Is there a gap in a qubit chain with the move 1011 ↔ 1110?

Each site of an infinite chain has the states |0⟩, |1⟩, and H = Σhᵢ, where hᵢ acts on 4 consecutive sites as P₁ + (1/2)P₂, with orthogonal projectors on
P₁: 2|1011⟩ − |1110⟩
P₂: the span of |0010⟩, |1101⟩
Bound Δ, the infimum of the positive spectrum over all finite defects and domain walls between zero-energy states.

All bounds are rounded outwards (lower ones down, upper ones up). The percentage width comes from the printed bounds, as does the percentage after “at least”, which is rounded down.

The moves conserve the count N(1). Up to period 3, the repeating patterns on which no term acts are 0, 1 and 01.

Upper bounds. H maps a finite defect in such patterns only to other shapes and positions of it, and any positive level among these is at least Δ (z is the Bloch phase per step, tried at ±1). A search of hundreds of defects for low levels gave these examples:
- …111 0 111… only hops, in steps of 2. On it 10H = 15 − 4z − 4z⁻¹. At z = 1 this is 7/10.
- …000 1 000… cannot move. On it H = 1/2.
- …000 111 000… and …000 1011 000… form a closed class, which stays in place. On it 10H = [[2,−4], [−4,13]]. Here the lowest level is (15 − √185)/20 ≤ 0.0699265.

On 5 sites, h₁+h₂ splits the strings on which it acts into connected classes:
00010 (and 5 more with this spectrum): 1/2
01011 01110 (and 1 more with this spectrum): [[4,−2], [−2,1]]/5, eigenvalues 0, 1
10111 11101: [[8,−4], [−4,7]]/10, characteristic polynomial 10x² − 15x + 4, eigenvalues (15 − √65)/20, (15 + √65)/20
11011 11110: [[13,−4], [−4,2]]/10, characteristic polynomial 10x² − 15x + 1, eigenvalues (15 − √185)/20, (15 + √185)/20

On 7 sites, h₁+h₂+h₃+h₄ has these lowest classes:
0001011 0001110 (and 6 more with this spectrum): [[13,−4], [−4,2]]/10, characteristic polynomial 10x² − 15x + 1, eigenvalues (15 − √185)/20, (15 + √185)/20
0101011 0101110 0111010 (and 1 more with this spectrum): [[8,−4,0], [−4,10,−4], [0,−4,7]]/10, characteristic polynomial 50x³ − 125x² + 87x − 16, eigenvalues 0.292, 0.752, 1.46
0101111 0111011 0111110: [[8,−4,0], [−4,15,−4], [0,−4,2]]/10, characteristic polynomial 50x³ − 125x² + 67x − 4, eigenvalues 0.0681, 0.664, 1.77
1011011 1011110 1110011 1110110 1111100: [[21,−4,−4,0,0], [−4,10,0,−4,0], [−4,0,2,0,0], [0,−4,0,15,−4], [0,0,0,−4,2]]/10, characteristic polynomial 2500x⁵ − 12500x⁴ + 19975x³ − 10925x² + 1521x − 59, eigenvalues 0.0682, 0.114, 0.749, 1.75, …
1101101 1111001: [[9,−2], [−2,1]]/5, characteristic polynomial 5x² − 10x + 1, eigenvalues (5 − 2√5)/5, (5 + 2√5)/5
1101111 1111011 1111110: [[13,−4,0], [−4,15,−4], [0,−4,2]]/10, characteristic polynomial 100x³ − 300x² + 219x − 15, eigenvalues 0.0763, 1.05, 1.87

Lower bounds. Let εₘ be the least nonzero level of m consecutive terms with open ends. Terms more than 3 apart commute, so their products are ≥ 0, and ‖h‖ ≤ 1. Squaring the block and adding its translates, as Knabe did, then gives Δ ≥ (mεₘ − 3²)/(m − 3), which no length below makes positive. More flexibly, a semidefinite program makes Σᵢⱼhᵢhⱼ/(m − |i − j|) − γΣhᵢ/m + Y⊗1 − 1⊗Y ≥ 0 on the block, where Y acts on the excited states of m − 1 terms, within each class of strings that they connect. Over all translates Y cancels and only distant products are missing, so H² ≥ γH and Δ ≥ γ.
m | largest matrix | εₘ ≥ | in the class of | unknowns in Y | γ | seconds
4 | 5 | 0.0681 | 0101111 | 47 | fails (≈ −0.34) | 0.06
5 | 6 | 0.0682 | 01011011 | 127 | fails (≈ −0.12) | 0.1
6 | 9 | 0.0682 | 010110110 | 319 | 0.0550 | 1
7 | 14 | 0.0682 | 0101101100 | 788 | 0.0699264 | 3
8 | 19 | 0.0682 | 01011011000 | – | not run | 0.2
9 | 28 | 0.0682 | 010110110000 | – | not run | 0.3

What mattered at m = 7. Each version of that inequality is limited by a worst block state (uncertified), whose products at distance 0, 1, … add up to about the best γ, in units of its energy. With Y = 0 it has 37, 19, 14, 22, 8, ≈0, ≈0% of its energy on successive terms (averaged over degenerate states), whereas Y forces equal shares.
version | % of its energy in the leading parts of h | products by distance | γ
Y = 0 | P₁: 80, P₂: 20 | 0.898, 0.316, −0.597, −1.095, ≈0, ≈0, ≈0 | none
no products beyond distance 3 | P₁: 76, P₂: 24 | 0.882, −0.074, −0.566, −0.437 | none
full | P₂: 68, P₁: 32 | 0.6581, −0.2006, −0.3876, ≈0, ≈0, ≈0, ≈0 | 0.0699264

So 0.0699264 ≤ Δ ≤ 0.0699265, a width of under 0.001% of the upper bound. The level ε₉ ≤ 0.0683, with 1, 42, 45, 12, ≈0, ≈0, ≈0, ≈0, ≈0% of its energy on successive terms (averaged over its degenerate states), lies at least 2.3% below Δ: the ends put it inside the bulk gap.